Relaxation rate of a birth–death process with saturating self-activation

A count n = 0, 1, 2, … rises by one at rate b(n) = 3 + 6n/(n + 1) (inflow + saturating self-activation) and falls by one at rate d(n) = n + min(n, 6) (decay + service). Bound the generator's gap Δ, with no cut-off on n.

Bounds are rounded outwards (lower ones down, upper ones up), and the constant B in Hardy's inequality is rounded up. Percentages come from the printed bounds.

For any observable f, the differences f(n+1) − f(n) decay under a tridiagonal matrix whose row n is −d(n), a(n) = b(n) + d(n+1), −b(n+1). Constants drop out, so its lowest level is Δ. A positive trial vector with successive ratios v(n) gives Chen's Barta-type bound Δ ≥ inf κ(n), κ = a(n) − d(n)/v(n−1) − b(n+1)v(n).
With v = 1, κ = (n² + 3n − 4)/[(n + 1)(n + 2)] for n ≥ 6, and runs −1, 1, 1.5, 1.7, 1.8, 13/7, …. Its least value is at n = 0, and gives no bound.

From π(n+1)/π(n) = b(n)/d(n+1), the equilibrium π runs 0.067, 0.101, 0.152, 0.177, 0.166, 0.129, 0.086, 0.054, 0.032, 0.018, 0.0093, 0.0046, 0.0022, …, with median 4. Hardy's inequality gives Δ ≥ 1/(4B), where B is the largest product of a tail's probability and the resistance Σ1/(πb) between it and the median. From the unrounded π, the largest on each side are 0.1685 × 3.344 for n ≤ 1 and 0.1213 × 3.163 for n ≥ 7. So Δ ≥ 1/(4 × 0.564) ≥ 0.443.

To force κ ≥ x, take p(n) = b(n+1)v(n) from the pivots p(n) = a(n) − x − b(n)d(n)/p(n−1):
n | b | d | a | p at x = 1.28, rounded down | at 1.29, up
0 | 3 | 0 | 5 | 3.72 | 3.71
1 | 6 | 2 | 10 | 5.494 | 5.476
2 | 7 | 4 | 13 | 6.623 | 6.597
3 | 7.5 | 6 | 15.5 | 7.425 | 7.389
4 | 7.8 | 8 | 17.8 | 8.115 | 8.066
5 | 8 | 10 | 20 | 8.861 | 8.792
6 | 57/7 | 12 | 148/7 | 8.835 | 8.739
7 | 8.25 | 13 | 22.25 | 8.83 | 8.688
8 | 25/3 | 14 | 70/3 | 8.84 | 8.615
9 | 8.4 | 15 | 24.4 | 8.866 | 8.485
10 | 93/11 | 16 | 280/11 | 8.917 | 8.222
11 | 8.5 | 17 | 26.5 | 9.014 | 7.636
12 | 111/13 | 18 | 358/13 | 9.208 | 6.122
13 | 60/7 | 19 | 200/7 | 9.604 | 0.6795
14 | 8.6 | 20 | 29.6 | 10.41 | −224.8
15 | 8.625 | 21 | 30.625 | – | –
As p(14) ≥ (6/5)b(15), continue with v = 6/5. Then κ(15 + j) − 1.28 ≥ (25j³ + 1038j² + 14009j + 59916)/[150(j + 16)(j + 17)] ≥ 0, so Δ ≥ 1.28. The pivot −224.8 shows that a finite block has a level at or below 1.29, so Δ ≤ 1.29.

The same two tests, with x optimized:
pivots kept | tail v | Δ ≥ | Δ ≤ | width over the best upper bound | seconds
3 | 1 | 0.892 | 2.52 | 127% | 0.08
6 | 8/7 | 1.214 | 1.70 | 38% | 0.08
9 | 11/10 | 1.262 | 1.42 | 12% | 0.08
13 | 21/20 | 1.28135 | 1.298 | 1.3% | 0.08
16 | 21/20 | 1.28196 | 1.2838 | 0.14% | 0.08
19 | 51/50 | 1.28204 | 1.28217 | 0.010% | 0.08
22 | 51/50 | 1.28204 | 1.28206 | 0.0016% | 0.08

So 1.28204 ≤ Δ ≤ 1.28206, a width of 0.0016% of the upper bound. Hardy reaches 35% of that bound. The test function n has ⟨b⟩/Var n ≈ 7.24/5.48, about 1.03 times that bound (uncertified).